Is there a complete gap above band 2 of a hexagonal lattice with space group P6₃mc?

An atom in the infinite continuum has H = −∇² + V with

V = −0.6 sin 2z − 0.6 [sin x − sin y − sin(x − y)] sin z.

The coordinates are the phases bᵢ·r of the cell's reciprocal basis, so ∇² = ∂x² + ∂x∂y + ∂y² + 0.25∂z², with energies in units of ħ²b₁²/2m. Reciprocal vectors G = (h, j, l) have integer entries, and |G|² = h² + hj + j² + 0.25l². Bound Δ = min E₃(k) − max E₂(k), over the whole Brillouin zone of the primitive cell.

Bounds are rounded outwards (lower ones down, upper ones up), and squared distances are rounded up. Percentages and bounds on Δ come from the printed numbers, unless marked “before rounding” or “by slope”.

Term by term V ≥ −(0.6×1 + 0.6×3) = −2.4, and subdividing the cell proves V ≥ v = −1.88. Treated as separate oscillators (uncertified), the wells give Δ ≈ 1.2.

well at (in units of π) | per primitive cell | V | curvatures κ | quanta √(2κ) | lowest level
(2/3, 4/3, 0.35) | 2 | −1.87 | 0.695, 0.695, 0.832 | 1.18, 1.18, 1.29 | −0.05

Symmetry and time reversal leave 1/24 of the zone, a polyhedron with corners Γ = (0, 0, 0), A = (0, 0, 1/2), M = (1/2, 0, 0), L = (1/2, 0, 1/2), K = (1/3, 1/3, 0) and H = (1/3, 1/3, 1/2), where |k|² ≤ 19/48. Plane waves up to a cutoff give upper bounds. On the rest H(k) ≥ d(G) = (|G| − |k|max)² − 1.88. If every d exceeds 0.5, subtracting Σ V|G⟩⟨G|V/(d − 0.5) over them (Schur) gives a lower matrix, whose levels below 0.5 are lower bounds at every k. Where a coarse search puts the edges, the two matrices give:

G² up to | waves | least d | E₂ at H | E₃ at M
2 | 35 | (√2.25 − 0.629)² − 1.88 ≈ −1.1 | ≤ −0.189, no lower bound | ≤ 0.169, no lower bound
3.25 | 67 | (√4 − 0.629)² − 1.88 ≈ −0.0004 | ≤ −0.254, no lower bound | ≤ 0.149, no lower bound
5.25 | 135 | (√6.25 − 0.629)² − 1.88 ≈ 1.6 | [−0.311, −0.298] | [0.1244, 0.1309]
9.25 | 301 | (√10 − 0.629)² − 1.88 ≈ 4.5 | [−0.30252, −0.30235] | [0.129041, 0.129132]

With 301 waves, the symmetry points and corners show that Δ ≤ 0.13 + 0.303 = 0.433:

k | levels for V = 0 | lower bands, roughly | E₂ | E₃
Γ | 0, 1/4 (×2) | −0.41 | [−0.361, −0.360] | [0.266, 0.267]
A | 1/16 (×2), 9/16 (×2) | −0.38 | [−0.385, −0.384] | [0.363, 0.364]
M | 1/4 (×2), 1/2 (×4) | −0.32 | [−0.307, −0.306] | [0.129, 0.130]
L | 5/16 (×4) | −0.31 | [−0.314, −0.313] | [0.143, 0.144]
K | 1/3 (×3) | −0.30 | [−0.303, −0.302] | [0.130, 0.131]
H | 19/48 (×6) | −0.30 | [−0.303, −0.302] | [0.161, 0.162]

In between, use that H(k) − |k|² is affine in k. Cut the domain into eight cells and freeze the two lowest states of each centre. Their top Ritz value is at least E₂ and convex in k, so the corners prove E₂ ≤ −0.209:

corners (worst 6 cells) | top Ritz value there
(1/6, 1/6, 1/4), A, L, H | −0.318, −0.296, −0.254, −0.209
Γ, M, (1/6, 1/6, 0), (1/6, 1/6, 1/4) | −0.310, −0.222, −0.321, −0.316
(1/4, 0, 1/4), A, L, (1/6, 1/6, 1/4) | −0.334, −0.337, −0.228, −0.319
Γ, M, L, (1/6, 1/6, 1/4) | −0.267, −0.241, −0.234, −0.318
(1/6, 1/6, 0), M, K, (1/6, 1/6, 1/4) | −0.304, −0.264, −0.248, −0.298
(1/6, 1/6, 1/4), M, L, H | −0.280, −0.262, −0.286, −0.249

For E₃, cut the domain afresh, and in each cell add to the lower matrix a large multiple of the projector on the centre's two lowest states. That has rank two, so the least eigenvalue μ is still at most E₃. For any point c, μ − |k − c|² is concave in k, so its least value at the corners bounds the whole cell. With rounded entries this gives E₃ ≥ 0.063:

corners (worst 6 cells) | μ there | c | squared distance to c | least difference
Γ, M, K, H | 0.249, 0.105, 0.101, 0.125 | (0.31, 0.17, 0.15) | 0.184, 0.039, 0.037, 0.062 | 0.063
(1/4, 0, 1/4), A, L, (1/6, 1/6, 1/4) | 0.243, 0.355, 0.072, 0.232 | L | 0.079, 0.250, 0, 0.099 | 0.072
(1/6, 1/6, 1/4), A, L, H | 0.233, 0.353, 0.097, 0.107 | (0.43, 0.15, 0.5) | 0.081, 0.272, 0.017, 0.026 | 0.080
(1/4, 0, 0), M, (1/4, 0, 1/4), (1/6, 1/6, 1/4) | 0.234, 0.083, 0.238, 0.233 | M | 0.063, 0, 0.079, 0.099 | 0.083
(1/4, 0, 1/4), M, L, (1/6, 1/6, 1/4) | 0.229, 0.104, 0.111, 0.228 | (0.5, 0, 0.22) | 0.063, 0.013, 0.020, 0.084 | 0.091
(1/6, 1/6, 1/4), M, L, H | 0.204, 0.121, 0.133, 0.137 | (0.43, 0.15, 0.22) | 0.066, 0.029, 0.037, 0.045 | 0.092

Conversely, E₂ ≥ −0.3011 at (7/24, 7/24, 0), found by the bisection below, and E₃ ≤ 0.129132 at M, so Δ ≤ 0.430232. The slack is the distance to that, as a share of its size. Now bisect the worst cell repeatedly, each half keeping its parent's bound if that is better. Here the corner values and distances aren't rounded. For comparison, the last column uses only that √(E + 1.88) has slope at most 1 in k, with at least as many cells.

cells | max E₂ ≤ | min E₃ ≥ | Δ ≥ | slack | time | Δ ≥, by slope
3 + 3 | −0.166 | 0.035 | 0.201 | 53% | 0.4 s | −1.710
8 + 8 | −0.209 | 0.065 | 0.274 | 36% | 1.7 s | −1.222
40 + 40 | −0.266 | 0.110 | 0.376 | 13% | 9.7 s | −0.470
200 + 200 | −0.2961 | 0.1283 | 0.4244 | 1.4% | 46 s | −0.026
800 + 200 | −0.3003 | 0.1283 | 0.4286 | 0.38% | 73 s | 0.168

So 0.4286 ≤ Δ ≤ 0.430232, and the gap is complete. Before rounding, the cutoff's uncertainty in the two levels behind the upper bound makes up 12% of this interval. The cells that could still hold the edges are too spread out to locate them. The oscillator estimate is about 2.8 times the gap.

The same proof at other depths gives:

V scaled by | max E₂ | min E₃ | Δ
0.25 | [0.314, 0.317] | [0.306, 0.307] | [−0.011, −0.007]
0.5 | [0.143, 0.148] | [0.279, 0.280] | [0.131, 0.137]
0.75 | [−0.065, −0.060] | [0.215, 0.216] | [0.275, 0.281]
1 | [−0.3011, −0.3003] | [0.1283, 0.129132] | [0.4286, 0.430232]

The gap opens between 0.25 and 0.5 times this depth.